¹³C in the p3/2–p1/2 shell model with a contact force, spin 1/2

¹³C is modelled as four protons and five neutrons outside an inert ⁴He core, in the finite basis of the orbits 0p3/2 and 0p1/2 at ε = 0 and 3 MeV. They interact only through the contact force −C b³ δ(r₁ − r₂), for oscillator orbitals of length b, with C = 80 MeV. Bound E, the lowest of the 6 levels with spin I = 1/2.

Bounds are rounded outwards (lower ones down, upper ones up). Gaps come from the printed numbers, and each set of other percentages is rounded to sum to 100%, counting any unlisted rest.

Diagonal elements of the interaction V, in MeV:
p3/2–p3/2, J = 0…3: −4.23, −2.54, −0.85, −2.54
p3/2–p1/2, J = 1, 2: −4.23, −2.54 (T = 0) and 0, −1.69 (T = 1)
p1/2–p1/2, J = 0, 1: −2.12, −2.12
Between J = 0 pairs in p3/2, p1/2, V ≈ [−4.23, −2.99; −2.99, −2.12].

Average over all determinants of protons (p3/2)⁴, neutrons (p3/2)⁴ (p1/2)¹. Pair counts times means of the unrounded V, isospin 0 then 1, are 10·(−2.5397) + 18·(−1.4110) for p3/2–p3/2 and 2·(−3.1747) + 6·(−1.0582) for p3/2–p1/2. With Σε = 3, this centroid, taken without regard to spin, is −60.49.

H is the sum over 36 pairs of V + (ε₁ + ε₂)/8, whose lowest eigenvalues, with their (J, T), are at least −6.119 (0, 1), −6.106 (1, 0), −2.540 (3, 0) and −2.303 (2, 1). So E ≥ 36·(−6.119) ≥ −220.29. By Sasaki's bound one pair state holds at most (9 − 1)/2 = 4 pairs, so filling the multiplets gives E ≥ 12·(−6.119) + 12·(−6.106) + 12·(−2.540) ≥ −177.18.

Minimizing ⟨H⟩ over two-body density matrices that obey necessary conditions gives a lower bound. Coupled to good angular momentum, the matrix has 15 entries, with ⟨I²⟩ = 3/4 and ⟨T²⟩ ≥ 3/4. D, Q and G require ⟨O†O⟩ ≥ 0 for O = aa, a†a† and a†a, and T1 and T2 require ⟨O†O + OO†⟩ ≥ 0 for a†a†a† and a†a†a, in blocks labelled by the rank and isospin of O. Where a row's optimum clearly violates a block not yet imposed, one is named.
conditions | blocks, largest size | E ≥ | gap | violated eigenvalue | time
D | 6, 3 | −150.05 | 2481% | G(1, 0): −4.6 | 10 ms
DQ | 12, 3 | −65.54 | 46% | G(1, 0): −0.20 | 10 ms
DG | 14, 4 | −68.09 | 119% | Q(0, 1): −0.19 | 20 ms
DQG | 20, 4 | −64.72 | 22% | T2(3/2, 1/2): −0.036 | 20 ms
+T1 | 27, 5 | −64.72 | 22% | T2(3/2, 1/2): −0.036 | 30 ms
+T2 | 36, 17 | −64.61 | 19% | – | 70 ms
From above, diagonalization (21 states, 10 ms) gives −63.96. So −64.61 ≤ E ≤ −63.96 MeV, with the lower bound from the +T2 row, whose own certificate isn't printed. Gaps to that upper bound are shares of 3.47 MeV, the trial state's gain below the centroid.

In the trial state, the DQG certificate's squares make up its gap of 0.76 MeV (G 97%, Q 3%). Of its 8 G blocks, these matter most. Listed, from unrounded values, are the lowest eigenvalue at the DQ optimum, the MeV lost if the block is dropped, its squares' value in the trial state, and the main transitions in its leading square.
block | eigenvalue | loss | value | transitions
(1, 0) | −0.20 | 0.83 | 0.59 | 53% p3/2→p3/2, 23% p1/2→p3/2, 19% p1/2→p1/2
(2, 0) | 0.06 | 0.087 | 0.14 | 75% p1/2→p3/2, 25% p3/2→p1/2

The orbits' occupations (uncertified), and the number of pairs in the fullest J = 0 isotriplet:
optimum | p3/2 | p1/2 | pairs
DQ | 6.57 | 2.43 | 2.81
DQG | 6.91 | 2.09 | 2.94
+T1 | 6.91 | 2.09 | 2.94
+T2 | 6.85 | 2.15 | 2.92
diagonalization | 7.07 | 1.93 | 2.79

With ⟨H⟩ ≤ −63.96 added, the last rung proves that the lowest state has, on average, 6.22 to 7.48 nucleons in p3/2 and 1.52 to 2.78 in p1/2. So p3/2 holds at least 0.52 fewer than the 8 of simple filling.